Weighted clusters for a compass-type model on the J₁–J₂ square lattice, K = (−1, −1)

Spins 1/2 with Pauli matrices σ = (X, Y, Z) sit on the infinite J₁–J₂ square lattice. Its 2D cell has two sites (A1, A2), and A2(1,0) is A2 shifted by (1,0) cells. Each cell's eight bonds form two symmetry classes:
class 1, K₁ = −1: x-bonds A1–A2(1,0), A1–A2(0,1); y-bonds A1–A2, A1–A2(1,1) (first neighbours, making a connected net)
class 2, K₂ = −1: x-bonds A1–A1(1,0), A2–A2(0,1); y-bonds A1–A1(0,1), A2–A2(1,0) (second neighbours, making separate nets)
H = Σ K σᵞᵢσᵞⱼ counts each bond once. Here γ is the bond's own axis. Bound the ground-state energy per site, e.

Bounds are rounded outwards (lower ones down, upper ones up). Unless stated otherwise, gaps and percentages come from the printed numbers.

Let k₁, k₂ be the means of ⟨σᵞσᵞ⟩ over each class. Then e = −2k₁ − 2k₂. A symmetry that permutes the bonds' axes permutes X, Y and Z with them, by a rotation that includes time reversal if the permutation is odd. A site's half of its bonds splits by axis into anticommuting sums, with norms (2, 2) at A1. Their squares add, so e ≥ −√(2² + 2²) ≥ −2.8285.

Any state bounds e from above. These repeat a unit along the given cell vectors, perhaps with commuting or disjoint gates on top, so that interval arithmetic can evaluate them on the infinite lattice.
optimized unit | repeated by | e ≤
two unentangled spins | (1,0) (0,1) | −2 + 10⁻⁶
two spins with 8 commuting gates exp(−iθSᶻSᶻ), one a bond, in local axes | (1,0) (0,1) | −2.1274
one 16-site cluster | (2,−2) (1,3) | −2.0909
one 16-site cluster joined by three 4-site gates | (3,−2) (1,2) | −2.1117

For Anderson's cluster bound, spread one cell's total couplings, −4 for k₁ and −4 for k₂, over the matching terms in a cluster, to make an operator W. Averaged over its symmetry copies, ⟨W⟩ = 2e in the ground state, so e ≥ λ/2 for its lowest eigenvalue λ. The weights can be tuned, and other terms added with weights that cancel over equivalent places, since neither changes that average. These are six of 49 clusters tried with tuned weights, each the best trade-off of bound and simplicity in its size range, except III, picked as a weaker contrast:
I, A1 with four of its eight neighbours: A1, A2, A2(1,0), A2(0,1), A2(1,1)
II, A1 with six of its eight neighbours: A1, A2, A2(0,1), A1(−1,0), A2(1,0), A2(1,1), A1(0,−1)
III, a tetrahedron with four of its twelve neighbours: A1, A2, A1(0,−1), A2(1,0), A1(−1,0), A2(0,1), A1(1,−1), A2(1,−1)
IV, A1 with its eight neighbours: A1, A2, A2(1,0), A2(0,1), A2(1,1), A1(1,0), A1(−1,0), A1(0,1), A1(0,−1)
V, A1 with its eight neighbours and two further sites: A1, A2, A2(0,1), A1(−1,0), A2(1,0), A2(1,1), A1(0,−1), A1(0,1), A1(1,0), A1(−1,−1), A1(−1,1)
VI, A1 with its eight neighbours and four further sites: A1, A2, A2(1,0), A2(0,1), A2(1,1), A1(1,0), A1(−1,0), A1(0,1), A1(0,−1), A1(1,1), A1(1,−1), A1(−1,1), A1(−1,−1)

The table has certified lower bounds on e, with the number of free weights in brackets. The gap is from a row's best bound to the best trial state's energy, relative to that energy's magnitude, 2.1274.
cluster | sites | bonds by class | equal weights | tuned weights | added pair terms | added four-site terms | gap | seconds
I | 5 | 4+4 | −2.4495 | none free | none free | none free | 15% | <0.1
II | 7 | 8+6 | −2.3787 | −2.3575 (12) | −2.3240 (51) | not run | 9.2% | 0.7
III | 8 | 10+6 | −2.6968 | −2.4776 (4) | −2.3280 (12) | −2.3223 (27) | 9.2% | 1
IV | 9 | 12+8 | −2.3274 | −2.2950 (3) | −2.2497 (15) | not run | 5.7% | 0.6
V | 11 | 14+12 | −2.2911 | −2.2601 (24) | −2.2242 (141) | not run | 4.6% | 43
VI | 13 | 16+16 | −2.2687 | −2.2370 (6) | −2.2093 (36) | not run | 3.8% | 41
On VI, tuned weights close 22% of the gap from −2.2687 and added pair terms 20%.

Number the sites of VI from 1 to 13. Each row's terms share its weight evenly.
for | terms | equal weight | mean in a ground state of that W | tuned weight
k₁ | 1–2, 1–3, 1–4, 1–5 | −1 | 0.549 | −1.7
k₁ | 2–7, 3–9, 4–8, 5–6 | −1 | 0.515 | −0.8
k₁ | 2–9, 3–6, 4–7, 5–8 | −1 | 0.581 | −1
k₁ | 2–13, 3–11, 4–12, 5–10 | −1 | 0.611 | −0.5
k₂ | 1–6, 1–7, 1–8, 1–9 | −1 | 0.506 | −1.7
k₂ | 2–3, 2–4, 3–5, 4–5 | −1 | 0.544 | −1.2
k₂ | 6–10, 7–13, 8–12, 9–11 | −1 | 0.663 | −0.5
k₂ | 6–11, 7–12, 8–10, 9–13 | −1 | 0.568 | −0.6
Equal weights let k₂ be 0.506 on 1–6 but 0.663 on the equivalent 6–10. Tuning gives these two terms the weights −0.43 and −0.13, and both means become 0.562 in a mixture of the tuned W's lowest states. With these rounded weights, interval Cholesky factorization proves W ≥ −4.4748, so e ≥ −2.2374. The table's −2.2370 comes from a separate certificate, with the weights tuned to seven decimals.

That optimum still tells apart operators that the lattice makes equivalent. Added terms equalize the sets (a), (b) and (c) in turn, each the best of up to four tried, using eight of the 30 further free weights.
set | added terms | mean just before its turn | weight
(a) | X₁X₂, X₁X₅, Y₁Y₃, Y₁Y₄ | 0.523 | −0.5
(a) | X₄X₈, X₃X₉, Y₅Y₆, Y₂Y₇ | 0.509 | 0
(a) | X₃X₆, X₄X₇, Y₅Y₈, Y₂Y₉ | 0.588 | 0.5
(a) | X₅X₁₀, X₂X₁₃, Y₃Y₁₁, Y₄Y₁₂ | 0.505 | 0
(b) | X₁X₁₀, X₁X₁₃, Y₁Y₁₁, Y₁Y₁₂ | 0.461 | −0.4
(b) | X₂X₅, Y₃Y₄ | 0.494 | 0.1
(b) | X₇X₈, X₆X₉, Y₇Y₉, Y₆Y₈ | 0.500 | 0.3
(c) | X₁X₈, X₁X₉, Y₁Y₆, Y₁Y₇ | 0.505 | −0.4
(c) | X₂X₃, X₄X₅, Y₂Y₄, Y₃Y₅ | 0.535 | 0.2
(c) | X₆X₁₀, X₇X₁₃, Y₉Y₁₁, Y₈Y₁₂ | 0.541 | 0.1
(c) | X₇X₁₂, X₆X₁₁, Y₈Y₁₀, Y₉Y₁₃ | 0.543 | 0.1
The eight earlier weights are now −2.3, −0.5, −0.8, −0.4, −2.4, −0.9, −0.3, −0.4. With this rounding, W ≥ −4.4446, so e ≥ −2.2223, a gain of 0.0151. With unrounded weights, the three steps bring 62%, 15% and 22% of the gain (99% in all, owing to rounding). The table's −2.2093 comes from a separate certificate, with all 36 free weights tuned to seven decimals.

The best lower bound is the table's entry for VI with added pair terms, whose certificate isn't printed. So −2.2093 ≤ e ≤ −2.1274, which is 0.1274 to 0.2093 below the unentangled state's −2. Diagonalizing 16 sites with periods (2,2) (2,−2) gives an uncertified −2.1829.
uncertified mean | optimum of cluster VI | best trial state | difference × coefficient in e
k₁ | 0.5499 | 0.5325 | 0.0348
k₂ | 0.5547 | 0.5312 | 0.0470
The last column adds up to 0.0818, which differs from cluster VI's gap of 0.0819 owing to rounding.

Retuning cluster V, without added terms, at other values of K₂ gives these bounds, beside its uncertified means:
K₂ | e ≥ | k₁ | k₂
−1.75 | −3.1315 | 0.54 | 0.59
−1.5 | −2.8383 | 0.54 | 0.58
−1.25 | −2.5476 | 0.55 | 0.58
−0.75 | −1.9769 | 0.57 | 0.56
−0.5 | −1.6999 | 0.58 | 0.55
0 | −1.2115 | 0.61 | 0.00
Used as a trial state at another K₂, the original ground state has energy e + (2k₂)(K₂ + 1), which can't be below that row's bound. Since e ≤ −2.1274, K₂ = 0 gives k₂ ≥ (−1.2115 + 2.1274)/2 ≥ 0.457 and K₂ = −1.75 gives k₂ ≤ (−3.1315 + 2.1274)/(−1.5) ≤ 0.670.